Raising a lower bound with T1 and T2 operators, a few at a time: 6 electrons in 5 orbitals of thioformaldehyde with the three bonds at C each 8° out of plane

Thioformaldehyde (CH₂S, SMILES C=S), with the three bonds at C each 8° out of plane. Its heavy atoms lie in the xy plane. Bond lengths in Å: C–S 1.61; C–H4 1.08. We keep 6 electrons in 5 atom-centred combinations of RHF/6-31G* orbitals, and freeze the other 18. They are 1 = sp(C→H4), 2 = s(H4), 3 = p(C), 4 = p(S), 5 = pz(S).

Let a_p and b_p remove an up and a down electron from orbital p, and E_pq = a_p†a_q + b_p†b_q. Then H = Σ h_pq E_pq + ½ Σ (pq|rs) (E_pq E_rs − δ_qr E_ps) is defined by these rounded integrals, with h_pq = h_qp and (pq|rs) = (qp|rs) = (rs|pq). Any others are set to zero. That can drop small repulsion integrals, apart from their mean field, which we add to h. With that and the rounding, this H is only a model of the active space. Energies are in millihartree.
h11 = −2377, h22 = −1878, h33 = −2194, h44 = −2031, h55 = −2020, h12 = −426, h13 = −1, h14 = 6, h15 = −80, h23 = 30, h24 = −5, h25 = 18, h34 = −95, h35 = 3
(11|11) = 816, (11|22) = 504, (11|33) = 604, (11|44) = 275, (11|55) = 272, (22|22) = 820, (22|33) = 373, (22|44) = 209, (22|55) = 211, (33|33) = 605, (33|44) = 290, (33|55) = 276, (44|44) = 483, (44|55) = 422, (55|55) = 469
(12|12) = 15, (13|13) = 64, (15|15) = 4, (23|23) = 5, (34|34) = 6, (45|45) = 27
(11|12) = 8, (11|14) = 3, (11|15) = −18, (11|23) = −2, (11|34) = −17, (22|12) = 25, (22|13) = −6, (22|14) = 3, (22|15) = −10, (22|23) = −12, (22|25) = 3, (22|34) = −5, (22|45) = −2, (33|12) = −10, (33|13) = 4, (33|15) = −5, (33|23) = 4, (33|34) = −10, (44|12) = −4, (44|13) = −6, (44|15) = 5, (55|12) = −4, (55|13) = −4, (55|15) = 5, (55|25) = 2
(12|23) = −2, (13|14) = −6, (13|23) = 3, (13|35) = −2, (13|45) = 3, (15|34) = 3

E₀ is the lowest energy of this finite-basis H for N↑ = 3 up and N↓ = 3 down electrons. Write u_p = a_p†a_p and d_p = b_p†b_p for the occupations. ⟨H⟩ is linear in the moments, the expectation values of normal-ordered products, which make up the reduced density matrices (RDMs). As H is real, we can take the state to be real, so that a product and its adjoint have the same moment. We also average every state over exchanging up and down, so that ⟨d1⟩ = ⟨u1⟩ and so on. Minimizing ⟨H⟩ over all values of the moments that meet a chosen set of necessary conditions is a semidefinite program, and gives a lower bound (the variational 2-RDM method, or bootstrap).

The N-representability conditions that we impose are:
- Sum rules: ⟨(N↑ − 3)X⟩ = ⟨(N↓ − 3)X⟩ = 0, where X is 1, a_p†a_q or b_p†b_q.
- The square O†O has ⟨O†O⟩ ≥ 0 for every real combination O of the operators in a chosen basis, so that their moment matrix ⟨A†B⟩ is positive semidefinite. It has a block for each way of changing N↑ and N↓, up to exchanging them: a†a (with b†b and 1), a†b, aa, ba, a†a†, a†b†, a and a†. Complete blocks give the P (pair), Q (hole pair) and G (particle–hole) conditions.

For a cubic operator O, the three-body terms cancel in the anticommutator {O†, O} = O†O + OO†, which we take as its square. So ⟨{O†, O}⟩ ≥ 0 is one more condition on the same moments (Erdahl). Cubic operators in the basis get blocks of their own, with entries ⟨{A†, B}⟩. The blocks are a†aa (with b†ba) and b†aa, which if complete give the T2 condition, and aaa and baa, which give T1. As in the T2′ condition, block a†aa can also take linear operators L′ and L″, through ⟨(O + L′)†(O + L′) + (O + L″)(O + L″)†⟩ ≥ 0. We still write this as ⟨{O†, O}⟩, counting L′ and L″ among O's terms and marking them, as in a1′ and a1″.

This H is small enough to diagonalize, so we do that first. To make a trial state, we take the main kets of the exact lowest state, and optimize and round their amplitudes. This trial state, which we don't normalize, gives an upper bound. In its kets, pq creates the singlet pair a_p†b_q† + a_q†b_p†, and pp creates a_p†b_p†.
ψ = 500|12 34 55⟩ + 465|11 34 55⟩ + 389|11 44 55⟩ + 363|12 44 55⟩ + 352|22 34 55⟩ + 245|12 33 55⟩ + 235|22 44 55⟩ + 218|11 33 55⟩ + 193|22 33 55⟩ − 77|11 25 44⟩ − 71|11 25 34⟩ + 57|15 22 34⟩ + 53|15 22 44⟩ + 30|13 24 55⟩ − 28|11 25 33⟩ − 26|33 44 55⟩ + 23|15 22 33⟩ − 18|11 24 55⟩ + 14|14 22 55⟩ − 12|12 33 44⟩ − 11|11 33 44⟩ + 11|23 44 55⟩ − 10|22 33 44⟩ + 9|11 22 44⟩ + 9|14 33 55⟩ + 6|11 22 34⟩ − 5|11 22 55⟩ − 5|15 33 44⟩ + 3|13 22 45⟩ + 3|13 44 55⟩ + 3|15 23 44⟩
Its energy is U ≈ −8378.013, and its correlation energy, counted from the determinant of its most occupied natural orbitals, is 47. The orbitals hold 1.14, 0.88, 0.88, 1.12 and 1.98 electrons. By the gap we mean U minus the lower bound, and by a gain or loss a rise or fall of the lower bound. We also use E₀ to judge our progress and decide when to stop.

We start with every linear and quadratic operator in the basis. The bound is then −8380.117.

At each step we look for single operators or small groups that would rule out the current minimizer, and shortlist them, mainly by cheap estimates that use ψ. We try each candidate by solving again, and keep the one that raises the bound most per operator. Those that we show or work through are picked afterwards: the winner, and a sample that favours large gains and violations. Choices are made before rounding, and ties or very near ties are broken arbitrarily. Gains, losses and computed bounds follow from the rounded gaps, so a very small gain or loss shows as zero. Moments, matrix entries, weights and other diagnostics are each rounded from unrounded values, so they can disagree in the last digits, or show as zero when small. Numbers are computed in floating point unless they are called proved. Proved bounds are rounded outwards, and the windows between them come from the printed numbers, as do percentages. By the minimizer we mean the optimal moments, taken near their analytic centre if they aren't unique.

The dual solution is a certificate: it writes ⟨H⟩ as the bound plus nonnegative terms, such as weighted squares. A term's slack is its value in ψ, so the slacks add up to the gap and show where the bound, or ψ, falls short. In a tight certificate, an operator's square can therefore have a large weight only if the operator nearly annihilates ψ. A certificate's split into squares isn't unique, so squares that we quote in different places can come from different splits.

Step 1. The gap is 2.104. We try 24 candidates, and show 6.
Slack in each block or other part of the certificate, leaving out any that rounds to zero: a†a 1.13, a†b 0.19, ba 0.09, a†a† 0.28, a†b† 0.41.
Terms with most slack, taking at most one from each block: the square of a3†a1 + b3†b1 − 0.88 a2†a4 − 0.88 b2†b4 + … with weight 21 has 0.7; the square of a3†a4† + 0.12 a1†a2† + 0.04 a1†a5† + 0.04 a4†a5† + … with weight 809 has 0.26.
The off-diagonal moments that lower the minimizer's energy most, relative to ψ, are ⟨a1†b3†b1a3⟩ = −0.020 (−0.012 in ψ; coefficient 128 in ⟨H⟩, counting every term with this moment), ⟨a1†a5⟩ = 0.0692 (0.0684 in ψ; coefficient −320 in ⟨H⟩), ⟨a2†a3⟩ = −0.0088 (−0.0072 in ψ; coefficient 120 in ⟨H⟩) and ⟨a1†b1†b4a3⟩ = 0.012 (0.004 in ψ; coefficient −24 in ⟨H⟩).
Gains from some candidates: b1†a2a1, b2†a2a1, b3†a4a1, b3†a3a2 and b4†a4a1 → 0.230; b1†a4a1, b1†a3a2, b2†a4a1 and b3†a4a3 → 0.122; b2†a4a3 and b4†a3a1 → 0.004; b3a2a1, b1a4a1, b2a4a1, b1a3a2 and b3a5a2 → 0.302; b3a2a1, b1a4a1, b1a3a2 and b3a5a2 → 0.232; b3a2a1, b1a3a2 and b3a5a2 → 0.120.
A larger group can help where its members can't. So when progress is slow, we may also add many of a block's operators at once, and repeatedly drop those that the certificate needs least. Of the groups along the way that are small enough for one step (never over 14) and keep over 15% of the gain that the pruning starts with, we take the one that gains most per operator. Blocks that are hardly violated or lack fewer than four operators are left out. A dash means that the operators added gain too little to be worth pruning, or that pruning left no such group. In block a†aa the pruning starts from only 64 of the missing operators.
block | lowest eigenvalue if complete | missing operators | gain from all | group left by pruning | its gain | per operator
a†aa | −0.0054 | 185 | 2.060 | b2†b1a2, d2a2, b2†b4a3, b2†b4a4, d3a1, d3a2, b3†b1a3, b3†b1a4, d3a4, b3†b4a4, a1″, a2″ | 0.445 | 0.037
b†aa | −0.0024 | 50 | 1.895 | b1†a2a1, b2†a5a1, b2†a3a2, b3†a2a1, b3†a4a1, b3†a3a2, b4†a2a1, b4†a3a2, b4†a5a2, b4†a4a3, b4†a5a3 | 0.732 | 0.067
baa | −0.0025 | 50 | 1.887 | b3a2a1, b1a3a1, b2a3a1, b1a4a1, b3a5a1, b1a3a2, b5a3a2, b3a4a3, b2a5a3 | 0.669 | 0.074
We keep b3a2a1, b1a3a1, b2a3a1, b1a4a1, b3a5a1, b1a3a2, b5a3a2, b3a4a3 and b2a5a3.

If a square averages to −v at the minimizer, forcing it up to zero should raise the bound by about kv²/2, where k is its stiffness. A new operator often gains more than that, since it allows other squares too. One extra solve gives the stiffness of every square: 1/k = gᵀ(∇²Φ)⁻¹g, where g is the gradient of that average with respect to the independent moments, and Φ = −μ Σ log det is the interior-point solver's barrier, summed over the blocks and scalar inequalities, at the central path's point with μ = gap/200.

Step 2. The gap is 1.435. We try 31 candidates, and show 8.
Slack by part: a†a 0.62, a†b 0.08, ba 0.08, a†a† 0.19, a†b† 0.19, baa 0.28.
The minimizer has ⟨u4d4⟩ = 0.2093 (0.2078 in ψ) and ⟨a1†b4†b1a4⟩ = 0.018 (0.013 in ψ; coefficient 0 in ⟨H⟩). For A = b4†a4a3 and B = b1†a3a1,
⟨{A†, A}⟩ = ⟨u4⟩ + ⟨u3u4⟩ − ⟨u3d4⟩ − ⟨u4d4⟩ = 0.001089
⟨{A†, B}⟩ = ⟨a1†b4†b1a4⟩ = 0.01834, ⟨{B†, B}⟩ = ⟨u1⟩ + ⟨u1u3⟩ − ⟨u1d1⟩ − ⟨u1d3⟩ = 0.299
So O = A − 0.06B has ⟨{O†, O}⟩ = −0.000035, against 0.00054 in ψ.
Adding b1†a3a1 and b4†a4a3 would give the enlarged matrix the lowest eigenvalue −0.000036, whose eigenvector's square has stiffness 270000, which suggests a gain of less than 0.001. They gain 0.000.
Other candidates:
add | lowest eigenvector of the enlarged matrix | eigenvalue −v | eigenvector's square in ψ | k | kv²/2 | gain
b1a2a1 | 0.7 b3a2a1 − 0.5 b1a3a2 − 0.4 b3a4a3 − 0.09 b1a2a1 + … | −0.000057 | 0.00049 | 4300000 | 0.007 | 0.017
b3a3a1 | 0.7 b3a2a1 − 0.5 b3a4a3 − 0.4 b1a3a2 + 0.06 b3a3a1 + … | −0.00047 | 0.00059 | 630000 | 0.070 | 0.126
b3a3a2 | 0.7 b3a4a3 − 0.6 b3a2a1 + 0.4 b1a3a2 + 0.06 b3a3a2 + … | −0.00060 | 0.00043 | 680000 | 0.12 | 0.181
b3a4a2 | 0.7 b3a2a1 − 0.5 b1a3a2 − 0.4 b3a4a3 + 0.03 b3a4a2 + … | −0.00044 | 0.00057 | 750000 | 0.073 | 0.128
b5a4a2 | 0.7 b1a3a2 − 0.6 b2a3a1 + 0.2 b3a4a3 + 0.03 b5a4a2 + … | −0.000049 | 0.00012 | 7500000 | 0.009 | 0.018
b1a4a3 | 0.7 b3a4a3 − 0.5 b3a2a1 − 0.4 b1a4a3 + 0.3 b1a3a2 + … | −0.00031 | 0.00060 | 210000 | 0.010 | 0.047
b2a5a4 | 0.7 b1a3a2 − 0.6 b2a3a1 − 0.1 b3a2a1 + 0.03 b2a5a4 + … | −0.000033 | 0.00010 | 10000000 | 0.005 | 0.013
We keep b3a3a2, which takes three electrons from s(H4) and p(C).

Step 3. The gap is 1.254. We try 29 candidates.
Terms with most slack: the square of u2 + d2 − 0.62 u3 − 0.79 + … with weight 124 has 0.25; the square of b3a2a1 − 0.56 b3a4a3 − 0.39 b1a3a2 + 0.18 b2a3a1 + … with weight 380 has 0.19; the square of a3†a4† + 0.38 a1†a2† + 0.09 a4†a5† + 0.05 a1†a5† + … with weight 589 has 0.13.
As a check, we then solve for each operator not yet in block baa, with these gains: b1a2a1 → 0.006; b2a2a1 → 0.016; b4a2a1 → 0.006; b5a2a1 → 0.001; b3a3a1 → 0.039; b4a3a1 → 0.044; b5a3a1 → 0.021; b2a4a1 → 0.019; b3a4a1 → 0.035; b4a4a1 → 0.037; b5a4a1 → 0.067; b1a5a1 → 0.007; b2a5a1 → 0.010; b4a5a1 → 0.020; b5a5a1 → 0.001; b2a3a2 → 0.037; b4a3a2 → 0.047; b1a4a2 → 0.024; b2a4a2 → 0.029; b3a4a2 → 0.048; b4a4a2 → 0.018; b5a4a2 → 0.018; b1a5a2 → 0.010; b2a5a2 → 0.007; b3a5a2 → 0.012; b4a5a2 → 0.011; b5a5a2 → 0.001; b1a4a3 → 0.001; b2a4a3 → 0.018; b4a4a3 → 0.015; b5a4a3 → 0.002; b1a5a3 → 0.036; b3a5a3 → 0.002; b4a5a3 → 0.000; b5a5a3 → 0.091; b1a5a4 → 0.017; b2a5a4 → 0.014; b3a5a4 → 0.000; b4a5a4 → 0.001; b5a5a4 → 0.044.
The best of these is also the best of our candidates. We keep b5a5a3, which takes three electrons from p(C) and pz(S).

Step 4. The gap is 1.163. We try 30 candidates, and show 7.
add | eigenvector | −v | in ψ | k | kv²/2 | gain
b2a4a1, b2a4a2 | 0.7 b3a4a3 + 0.5 b1a4a1 − 0.4 b2a4a2 + 0.2 b3a2a1 + … | −0.00073 | 0.00051 | 200000 | 0.053 | 0.089
b2a5a1 | 0.8 b3a2a1 − 0.5 b1a3a2 + 0.3 b2a3a1 + 0.011 b2a5a1 + … | −0.000036 | 0.00033 | 4400000 | 0.003 | 0.012
b2a3a2 | 0.7 b3a2a1 − 0.4 b1a3a2 + 0.4 b1a3a1 − 0.4 b2a3a2 + … | −0.00071 | 0.00040 | 110000 | 0.028 | 0.051
b4a3a2 | 0.7 b3a2a1 − 0.5 b1a3a2 − 0.4 b3a4a3 + 0.025 b4a3a2 + … | −0.00019 | 0.00031 | 1400000 | 0.025 | 0.052
b1a4a2 | 0.7 b3a2a1 + 0.6 b3a4a3 − 0.4 b1a3a2 − 0.05 b1a4a2 + … | −0.00019 | 0.00036 | 850000 | 0.015 | 0.039
b3a4a2 | 0.7 b3a2a1 − 0.5 b1a3a2 − 0.4 b3a4a3 + 0.024 b3a4a2 + … | −0.00019 | 0.00030 | 1400000 | 0.025 | 0.054
b4a4a2 | 0.7 b3a2a1 − 0.5 b3a4a3 − 0.4 b1a3a2 + 0.07 b4a4a2 + … | −0.00010 | 0.00024 | 1600000 | 0.008 | 0.023
We keep b3a4a2, which takes three electrons from s(H4), p(C) and p(S).

Step 5. The gap is 1.109. We try 29 candidates, and show 7.
The minimizer has ⟨u2d2⟩ = 0.1520 (0.1529 in ψ) and ⟨u1a2†a5⟩ = −0.0792 (−0.0775 in ψ; coefficient 0 in ⟨H⟩). For A = b2a2a1, B = b3a3a1, C = b2a5a1 and D = b3a4a2,
⟨{A†, A}⟩ = 1 − ⟨u1⟩ − 2⟨u2⟩ + ⟨u1u2⟩ + ⟨u1d2⟩ + ⟨u2d2⟩ = 0.004220
⟨{A†, B}⟩ = ⟨a2†b2†b3a3⟩ = −0.00211, ⟨{B†, B}⟩ = 1 − ⟨u1⟩ − 2⟨u3⟩ + ⟨u1u3⟩ + ⟨u1d3⟩ + ⟨u3d3⟩ = 0.1253
⟨{A†, C}⟩ = −⟨a2†a5⟩ + ⟨u1a2†a5⟩ + ⟨d2a2†a5⟩ = −0.03443, ⟨{B†, C}⟩ = ⟨a2†b5†b3a3⟩ = 0.0021, ⟨{C†, C}⟩ = 1 − ⟨u1⟩ − ⟨u2⟩ − ⟨u5⟩ + ⟨u1u5⟩ + ⟨u1d2⟩ + ⟨u2d5⟩ = 0.2893
⟨{A†, D}⟩ = −⟨a1†b2†b3a4⟩ = −0.00520, ⟨{B†, D}⟩ = ⟨a1†a3†a4a2⟩ = 0.2060, ⟨{C†, D}⟩ = 0, ⟨{D†, D}⟩ = 1 − ⟨u2⟩ − ⟨u3⟩ − ⟨u4⟩ + ⟨u2u4⟩ + ⟨u2d3⟩ + ⟨u3d4⟩ = 0.3648
So O = A − 0.12B + 0.12C + 0.08D has ⟨{O†, O}⟩ = −0.000080, against 0.00035 in ψ.
Adding b2a2a1, b3a3a1 and b2a5a1 would give eigenvalue −0.00049 and stiffness 420000, so we expect 0.050. They gain 0.153, and separately they gain 0.016, 0.001 and 0.012.
Other candidates:
add | eigenvector | −v | in ψ | k | kv²/2 | gain
b4a2a1 | 0.8 b3a2a1 + 0.4 b4a2a1 + 0.3 b3a4a3 − 0.3 b1a3a2 + … | −0.00037 | 0.00052 | 270000 | 0.018 | 0.037
b5a4a1 | 0.7 b1a3a2 − 0.6 b2a3a1 + 0.3 b3a4a3 + 0.05 b5a4a1 + … | −0.00012 | 0.00012 | 3900000 | 0.028 | 0.045
b1a5a1 | 0.8 b3a2a1 − 0.5 b1a3a2 + 0.3 b2a3a1 + 0.011 b1a5a1 + … | −0.000031 | 0.00032 | 5100000 | 0.002 | 0.009
b2a3a2 | 0.7 b3a2a1 − 0.4 b1a3a2 + 0.4 b1a3a1 − 0.4 b2a3a2 + … | −0.00072 | 0.00038 | 110000 | 0.029 | 0.050
b2a4a2 | 0.7 b3a4a3 − 0.4 b3a2a1 + 0.4 b1a3a2 − 0.3 b2a4a2 + … | −0.00032 | 0.00032 | 450000 | 0.023 | 0.062
b2a5a2 | 0.8 b3a2a1 − 0.5 b1a3a2 + 0.3 b2a3a1 + 0.015 b2a5a2 + … | −0.000032 | 0.00032 | 5400000 | 0.003 | 0.010
We keep b2a4a2, which takes three electrons from s(H4) and p(S). The new certificate has b2a4a2 in the square of b3a4a3 − 0.98 b3a2a1 + 0.61 b1a3a2 − 0.14 b2a4a2 + …, with weight 249.

Step 6. The gap is 1.047. We try 30 candidates, and show 8.
add | eigenvector | −v | in ψ | k | kv²/2 | gain
b2a2a1 | 0.6 b1a3a2 − 0.6 b3a2a1 − 0.5 b2a3a1 + 0.2 b2a2a1 + … | −0.00010 | 0.00031 | 1200000 | 0.006 | 0.017
b4a2a1 | 0.6 b3a2a1 + 0.5 b4a2a1 + 0.4 b3a4a3 − 0.3 b1a3a2 + … | −0.00046 | 0.00055 | 170000 | 0.018 | 0.037
b4a2a1, b2a4a1, b4a5a2 | 0.8 b4a2a1 − 0.3 b1a4a1 + 0.3 b2a4a2 + 0.2 b2a4a1 + … | −0.0011 | 0.00032 | 59000 | 0.036 | 0.139
b2a4a1 | 0.6 b3a4a3 + 0.5 b1a4a1 − 0.4 b2a4a2 − 0.1 b2a4a1 + … | −0.00060 | 0.00051 | 220000 | 0.040 | 0.046
b2a3a2 | 0.5 b3a2a1 − 0.4 b2a3a2 + 0.4 b1a3a1 + 0.3 b1a4a1 + … | −0.00086 | 0.00035 | 110000 | 0.041 | 0.056
b1a4a2 | 0.6 b3a4a3 + 0.5 b1a4a1 + 0.4 b3a2a1 − 0.1 b1a4a2 + … | −0.00056 | 0.00048 | 270000 | 0.042 | 0.054
b2a5a2 | 0.8 b3a2a1 − 0.5 b1a3a2 + 0.4 b2a3a1 + 0.015 b2a5a2 + … | −0.000032 | 0.00029 | 5400000 | 0.003 | 0.010
b3a5a2 | b3a2a1 − 0.1 b2a3a1 + 0.1 b3a5a2 + 0.07 b2a4a2 + … | −0.00012 | 0.00022 | 910000 | 0.007 | 0.018
We keep b2a3a2, which takes three electrons from s(H4) and p(C). To see why b1a3a1 and b2a3a2 go together, note that (b1a3a1)†|22 34 55⟩ = (b2a3a2)†|11 34 55⟩. These kets have amplitudes 352 and 465 in ψ, so they cancel in the adjoint of b1a3a1 − 0.76 b2a3a2. Its square averages to 0.027 in ψ, against 0.19 for b1a3a1 alone. The new certificate has b2a3a2 in the square of b2a3a2 − 0.87 b1a3a1 − 0.85 b1a4a1 + 0.84 b2a4a2 + …, with weight 46, and its cross terms with b2a3a2 supply −76 of the coefficient −380 of ⟨a3†a4⟩ in ⟨H⟩.

Step 7. The gap is 0.991. We try 30 candidates, and show 9.
The minimizer has ⟨u2d2⟩ = 0.1519 (0.1529 in ψ). For A = b2a2a1, B = b1a5a2, C = b1a3a1 and D = b3a3a2,
⟨{A†, A}⟩ = 1 − ⟨u1⟩ − 2⟨u2⟩ + ⟨u1u2⟩ + ⟨u1d2⟩ + ⟨u2d2⟩ = 0.00415
⟨{A†, B}⟩ = −⟨a1†b2†b1a5⟩ = −0.03394, ⟨{B†, B}⟩ = 1 − ⟨u1⟩ − ⟨u2⟩ − ⟨u5⟩ + ⟨u1d2⟩ + ⟨u1d5⟩ + ⟨u2u5⟩ = 0.2861
⟨{A†, C}⟩ = ⟨a1†b3†b2a2⟩ = −0.0045, ⟨{B†, C}⟩ = ⟨a1†a3†a5a2⟩ = −0.002, ⟨{C†, C}⟩ = 1 − 2⟨u1⟩ − ⟨u3⟩ + ⟨u1u3⟩ + ⟨u1d1⟩ + ⟨u1d3⟩ = 0.19
⟨{A†, D}⟩ = −⟨a1†b2†b3a3⟩ = 0.0054, ⟨{B†, D}⟩ = ⟨a1†b5†b3a3⟩ = −0.001, ⟨{C†, D}⟩ = ⟨a1†b1†b3a2⟩ = 0.004, ⟨{D†, D}⟩ = 1 − ⟨u2⟩ − 2⟨u3⟩ + ⟨u2u3⟩ + ⟨u2d3⟩ + ⟨u3d3⟩ = 0.17
So O = A + 0.12B + 0.03C − 0.03D has ⟨{O†, O}⟩ = −0.00016, against 0.00049 in ψ.
Adding b2a2a1 and b1a5a2 would give eigenvalue −0.00040 and stiffness 330000, so we expect 0.026. They gain 0.083, and separately they gain 0.018 and 0.013.
Other candidates:
add | eigenvector | −v | in ψ | k | kv²/2 | gain
b4a3a1 | 0.6 b3a4a3 − 0.5 b3a2a1 + 0.4 b2a3a1 − 0.06 b4a3a1 + … | −0.000050 | 0.00020 | 2000000 | 0.003 | 0.008
b2a4a1 | 0.6 b3a4a3 + 0.5 b2a3a2 − 0.4 b1a3a1 − 0.2 b2a4a1 + … | −0.00058 | 0.00032 | 200000 | 0.034 | 0.057
b5a4a1 | 0.6 b1a3a2 − 0.4 b2a3a1 − 0.4 b1a4a1 + 0.06 b5a4a1 + … | −0.00014 | 0.00021 | 4500000 | 0.044 | 0.045
b1a4a2 | 0.6 b3a4a3 + 0.4 b2a3a2 + 0.4 b3a2a1 − 0.1 b1a4a2 + … | −0.00059 | 0.00029 | 220000 | 0.038 | 0.064
b5a4a2 | 0.7 b1a3a2 − 0.6 b2a3a1 − 0.2 b1a4a1 + 0.03 b5a4a2 + … | −0.000054 | 0.000094 | 10000000 | 0.015 | 0.020
b2a4a3 | 0.5 b2a3a1 − 0.5 b1a3a2 + 0.4 b2a4a3 + 0.4 b3a4a3 + … | −0.00013 | 0.00022 | 230000 | 0.002 | 0.006
b4a4a3 | 0.5 b4a4a3 − 0.4 b2a3a2 + 0.4 b1a3a1 − 0.4 b3a4a3 + … | −0.00046 | 0.00025 | 140000 | 0.015 | 0.028
b2a5a4 | 0.4 b2a3a1 + 0.4 b2a3a2 + 0.4 b2a4a2 − 0.04 b2a5a4 + … | −0.000080 | 0.00022 | 2300000 | 0.007 | 0.017
We keep b1a4a2, which takes three electrons from sp(C→H4), s(H4) and p(S). The new certificate has b1a4a2 in the square of b2a3a2 − 0.88 b1a3a1 + 0.33 b2a3a1 − 0.19 b1a4a2 + 0.1 b2a4a2 + …, with weight 127, and its cross terms with b1a4a2 supply −4.6 of the coefficient −16 of ⟨d4a1†a2⟩ in ⟨H⟩.

Step 8. The gap is 0.927. We try 30 candidates, and show 7.
add | eigenvector | −v | in ψ | k | kv²/2 | gain
b4a2a1, b2a4a1, b4a5a2 | 0.8 b4a2a1 + 0.4 b2a4a1 − 0.2 b1a4a2 − 0.2 b1a3a2 + … | −0.0010 | 0.00027 | 73000 | 0.037 | 0.144
b4a2a1, b4a5a2 | 0.9 b4a2a1 + 0.2 b2a3a1 − 0.2 b1a3a2 + 0.1 b1a4a2 + … | −0.00058 | 0.00014 | 140000 | 0.024 | 0.056
b2a4a1 | 0.5 b1a3a2 − 0.4 b2a4a1 − 0.4 b2a3a1 − 0.4 b3a2a1 + … | −0.00022 | 0.00016 | 600000 | 0.015 | 0.045
b2a4a1, b5a4a2 | 0.6 b2a4a1 − 0.4 b1a4a1 − 0.4 b1a4a2 + 0.3 b2a4a2 + … | −0.00046 | 0.000069 | 220000 | 0.023 | 0.123
b3a4a1 | 0.5 b3a4a3 + 0.5 b3a2a1 − 0.4 b2a3a2 − 0.05 b3a4a1 + … | −0.000031 | 0.00027 | 2200000 | 0.001 | 0.004
b5a4a2 | 0.5 b1a3a2 − 0.5 b2a3a1 − 0.4 b2a3a2 + 0.06 b5a4a2 + … | −0.00014 | 0.00012 | 2700000 | 0.026 | 0.036
b2a5a4 | 0.4 b1a3a2 + 0.4 b2a3a2 + 0.4 b1a4a1 + 0.07 b2a5a4 + … | −0.00014 | 0.00011 | 1600000 | 0.016 | 0.018
We keep b2a4a1 and b5a4a2. Note that (b2a3a2)†|11 44 55⟩ = (b2a4a1)†|12 34 55⟩. These kets have amplitudes 389 and 500 in ψ, so they cancel in the adjoint of b2a3a2 − 0.78 b2a4a1. Its square averages to 0.051 in ψ, against 0.23 for b2a3a2 alone. The new certificate has b2a4a1 in the square of b1a3a2 − 0.81 b2a3a1 − 0.72 b2a4a1 + 0.67 b2a3a2 + …, with weight 155, and its cross terms with b2a4a1 supply −179 of the coefficient −380 of ⟨a3†a4⟩ in ⟨H⟩.

Step 9. The gap is 0.804. We try 30 candidates, and show 7.
add | eigenvector | −v | in ψ | k | kv²/2 | gain
b4a2a1 | 0.7 b4a2a1 + 0.6 b2a4a1 − 0.4 b1a4a2 + 0.1 b3a5a1 + … | −0.00070 | 0.00062 | 34000 | 0.008 | 0.016
b4a2a1, b4a5a1 | 0.8 b4a2a1 + 0.5 b2a4a1 − 0.3 b1a4a2 + 0.08 b4a5a1 + … | −0.0011 | 0.00027 | 37000 | 0.022 | 0.060
b4a2a1, b4a5a2 | 0.8 b4a2a1 + 0.5 b2a4a1 − 0.3 b1a4a2 + 0.1 b4a5a2 + … | −0.0011 | 0.00019 | 38000 | 0.023 | 0.079
b4a5a1 | 0.9 b3a2a1 − 0.2 b3a4a3 + 0.2 b1a4a1 − 0.03 b4a5a1 + … | −0.000040 | 0.00021 | 7400000 | 0.006 | 0.014
b4a3a2 | 0.5 b3a2a1 − 0.4 b2a3a2 + 0.4 b4a3a2 + 0.4 b1a3a1 + … | −0.00034 | 0.00018 | 86000 | 0.005 | 0.011
b3a5a2 | 0.9 b3a2a1 − 0.2 b3a4a3 + 0.2 b1a4a2 + 0.2 b3a5a2 + … | −0.00014 | 0.00015 | 1000000 | 0.010 | 0.026
b1a5a4 | 0.5 b1a4a1 − 0.5 b2a4a2 − 0.5 b1a4a2 + 0.1 b1a5a4 + … | −0.00048 | 0.000092 | 790000 | 0.091 | 0.077
We keep b1a5a4, which takes three electrons from sp(C→H4), p(S) and pz(S).

Step 10. The gap is 0.727. We try 29 candidates, and show 8.
Slack by part: a†a 0.28, a†b 0.04, ba 0.04, a†a† 0.10, a†b† 0.07, baa 0.20.
Terms with most slack: the square of u2 + d2 + 0.96 u3 − 1.92 + … with weight 47 has 0.13; the square of b3a2a1 − 0.46 b3a4a3 + 0.29 b1a4a1 − 0.16 b1a3a2 + … with weight 416 has 0.11.
add | eigenvector | −v | in ψ | k | kv²/2 | gain
b2a2a1 | 0.7 b3a2a1 + 0.3 b2a3a2 − 0.3 b1a3a2 − 0.2 b2a2a1 + … | −0.00015 | 0.00029 | 950000 | 0.011 | 0.023
b4a2a1 | 0.6 b2a4a1 + 0.6 b4a2a1 − 0.5 b1a4a2 + 0.2 b3a2a1 + … | −0.00060 | 0.00040 | 31000 | 0.006 | 0.027
b4a2a1, b4a5a2 | 0.8 b4a2a1 + 0.5 b2a4a1 − 0.4 b1a4a2 + 0.09 b4a5a2 + … | −0.0010 | 0.00012 | 26000 | 0.013 | 0.048
b3a3a1 | 0.5 b3a4a3 − 0.5 b2a4a2 + 0.5 b1a4a1 − 0.06 b3a3a1 + … | −0.000025 | 0.00010 | 5200000 | 0.002 | 0.006
b5a4a1 | 0.7 b1a4a1 − 0.6 b2a4a2 + 0.3 b3a2a1 − 0.1 b5a4a1 + … | −0.00015 | 0.00012 | 1800000 | 0.020 | 0.037
b2a5a2 | 0.7 b3a2a1 + 0.5 b2a3a2 − 0.4 b1a3a1 + 0.015 b2a5a2 + … | −0.000033 | 0.00020 | 6300000 | 0.003 | 0.009
b3a5a2 | 0.9 b3a2a1 + 0.2 b2a4a2 − 0.2 b2a4a1 + 0.1 b3a5a2 + … | −0.00014 | 0.00012 | 1300000 | 0.013 | 0.031
b4a5a2 | 0.8 b3a2a1 + 0.3 b1a4a1 + 0.3 b2a3a2 − 0.024 b4a5a2 + … | −0.000032 | 0.00022 | 9600000 | 0.005 | 0.011
We keep b5a4a1, which takes three electrons from sp(C→H4), p(S) and pz(S). The new certificate has b5a4a1 in the square of b1a4a1 − 0.87 b2a4a2 + 0.24 b3a2a1 − 0.12 b5a4a1 + …, with weight 231, and its cross terms with b5a4a1 supply −54 of the coefficient −72 of ⟨d1a1†a5⟩ in ⟨H⟩.

Step 11. The gap is 0.690. We try 29 candidates.
As a check, we then solve for each operator not yet in block baa, with these gains: b1a2a1 → 0.006; b2a2a1 → 0.021; b4a2a1 → 0.021; b5a2a1 → 0.003; b3a3a1 → 0.009; b4a3a1 → 0.008; b5a3a1 → 0.014; b3a4a1 → 0.001; b4a4a1 → 0.006; b1a5a1 → 0.007; b2a5a1 → 0.009; b4a5a1 → 0.019; b5a5a1 → 0.002; b4a3a2 → 0.014; b4a4a2 → 0.003; b1a5a2 → 0.008; b2a5a2 → 0.007; b3a5a2 → 0.028; b4a5a2 → 0.007; b5a5a2 → 0.002; b1a4a3 → 0.003; b2a4a3 → 0.007; b4a4a3 → 0.034; b5a4a3 → 0.001; b1a5a3 → 0.024; b3a5a3 → 0.003; b4a5a3 → 0.002; b2a5a4 → 0.008; b3a5a4 → 0.002; b4a5a4 → 0.002; b5a5a4 → 0.021.
The best of these is also the best of our candidates. We keep b4a4a3, which takes three electrons from p(C) and p(S).

Step 12. The gap is 0.656. We try 30 candidates, and show 7.
Gains from some candidates: b2a2a1 → 0.025; b4a2a1 → 0.015; b5a2a1 → 0.004; b4a3a1 and b1a4a3 → 0.012; b4a3a2 → 0.009; b3a5a2 → 0.022; b4a5a2 → 0.007.
We again add many operators at once and prune them. In block a†aa the pruning starts from only 64 of the missing operators.
block | lowest eigenvalue if complete | missing operators | gain from all | group left by pruning | its gain | per operator
a†aa | −0.0032 | 185 | 0.612 | – | – | –
b†aa | −0.0014 | 50 | 0.477 | – | – | –
baa | −0.0014 | 30 | 0.439 | b1a2a1, b2a2a1, b4a2a1, b1a5a1, b5a5a1, b1a5a2, b2a5a2, b3a5a2 | 0.227 | 0.028
We keep b1a2a1, b2a2a1, b4a2a1, b1a5a1, b5a5a1, b1a5a2, b2a5a2 and b3a5a2.

In tables, O combines the new operators, and perhaps some already in the basis, so that its square has a negative average at the minimizer.

Steps 13 and 14, showing only what we keep:
step | gap | add | O | ⟨{O†, O}⟩ | in ψ | gain
13 | 0.429 | b3a3a1, b2a5a1, b4a4a2 | b2a2a1 − 0.47 b2a5a2 + 0.45 b2a5a1 − 0.12 b3a3a1 + 0.09 b3a4a2 − 0.03 b4a4a2 | −0.00012 | 0.00025 | 0.065
14 | 0.364 | b4a5a2 | (no short one found with round coefficients and a sizeable violation) | – | – | 0.023

With 32 operators added, the bound is −8378.354 and the gap is 0.341. We stop here to keep the program small.

To judge what completing one block would gain, we can add up kv²/2 over the negative eigenvectors that it would have at the last minimizer:
block | lowest eigenvalue | Σ kv²/2 | gain
a†aa | −0.0015 | 0.87 | 0.297
b†aa | −0.00053 | 0.10 | 0.183
aaa | 0 | 0 | 0.000
baa | −0.00035 | 0.042 | 0.124
Completing every cubic block would leave a gap of 0.044.

To see which of the first 13 choices still matter, we take each out of the final basis in turn:
operators | gain when added | loss if removed now
b3a2a1, b1a3a1, b2a3a1, b1a4a1, b3a5a1, b1a3a2, b5a3a2, b3a4a3, b2a5a3 | 0.669 | 0.805
b3a3a2 | 0.181 | 0.033
b5a5a3 | 0.091 | 0.053
b3a4a2 | 0.054 | 0.057
b2a4a2 | 0.062 | 0.034
b2a3a2 | 0.056 | 0.048
b1a4a2 | 0.064 | 0.010
b2a4a1, b5a4a2 | 0.123 | 0.058
b1a5a4 | 0.077 | 0.027
b5a4a1 | 0.037 | 0.012
b4a4a3 | 0.034 | 0.033
b1a2a1, b2a2a1, b4a2a1, b1a5a1, b5a5a1, b1a5a2, b2a5a2, b3a5a2 | 0.227 | 0.285
b3a3a1, b2a5a1, b4a4a2 | 0.065 | 0.072

Call an orbital full if it holds over 1.5 electrons in ψ, empty if under 0.5, and otherwise half-full. This is what the bound loses when a whole class of operators is taken out of the basis, leaving aside the constant and any linear operators:
takes electrons from | puts them into | operators | loss
half-full, half-full, half-full | – | 18 | 1.758
full, half-full, half-full | – | 12 | 1.005
full, full, half-full | – | 2 | 0.144

The sum-of-squares certificate for the conditions that we chose, rounded to rational numbers and verified in exact arithmetic, proves E₀ ≥ −8378.354. These are some of its main squares:
weight | operator | slack
430 | b2a2a1 − 0.37 b2a5a2 + 0.29 b1a2a1 + 0.19 b1a5a2 + … | 0.026
394 | b3a2a1 − 0.2 b1a3a2 + 0.11 b3a5a2 + 0.08 b2a3a1 + … | 0.013
296 | b3a4a3 − 0.28 b4a4a3 + 0.17 b2a4a1 − 0.15 b2a3a2 + … | 0.010
195 | b1a2a1 + 0.45 b1a5a1 − 0.21 b3a3a2 + 0.21 b4a4a2 + … | 0.023
194 | b1a3a2 − 0.91 b2a3a1 − 0.23 b2a4a1 + 0.2 b1a4a2 + … | 0.006
146 | b4a2a1 + 0.24 b2a4a1 + 0.12 b4a5a2 − 0.11 b1a4a2 + … | 0.006
Note that b3a2a1|11 25 34⟩ = b3a5a2|12 34 55⟩. These kets have amplitudes −71 and 500 in ψ, so they cancel in b3a2a1 + 0.14 b3a5a2. Its square averages to 0.00088 in ψ, against 0.0048 for b3a2a1 alone.
Note that (b1a3a2)†|12 34 55⟩ = (b2a3a1)†|12 34 55⟩ and (b1a3a2)†|13 24 55⟩ = −(b2a3a1)†|12 34 55⟩. In ψ, |12 34 55⟩ and |13 24 55⟩ have amplitudes 500 and 30, so they cancel in the adjoint of b1a3a2 − 0.94 b2a3a1. Its square averages to 0.0079 in ψ, against 0.27 for b1a3a2 alone.
Note that b4a2a1|11 25 34⟩ = b4a5a2|12 34 55⟩. These kets have amplitudes −71 and 500 in ψ, so they cancel in b4a2a1 + 0.14 b4a5a2. Its square averages to 0.0015 in ψ, against 0.0083 for b4a2a1 alone.

With the trial state, we have proved −8378.354 ≤ E₀ ≤ −8378.012, a window of 0.342, or 0.73% of ψ's correlation energy. Our earlier diagonalization gave E₀ ≈ −8378.050, so the lower bound is off by 0.304 and the upper by 0.038.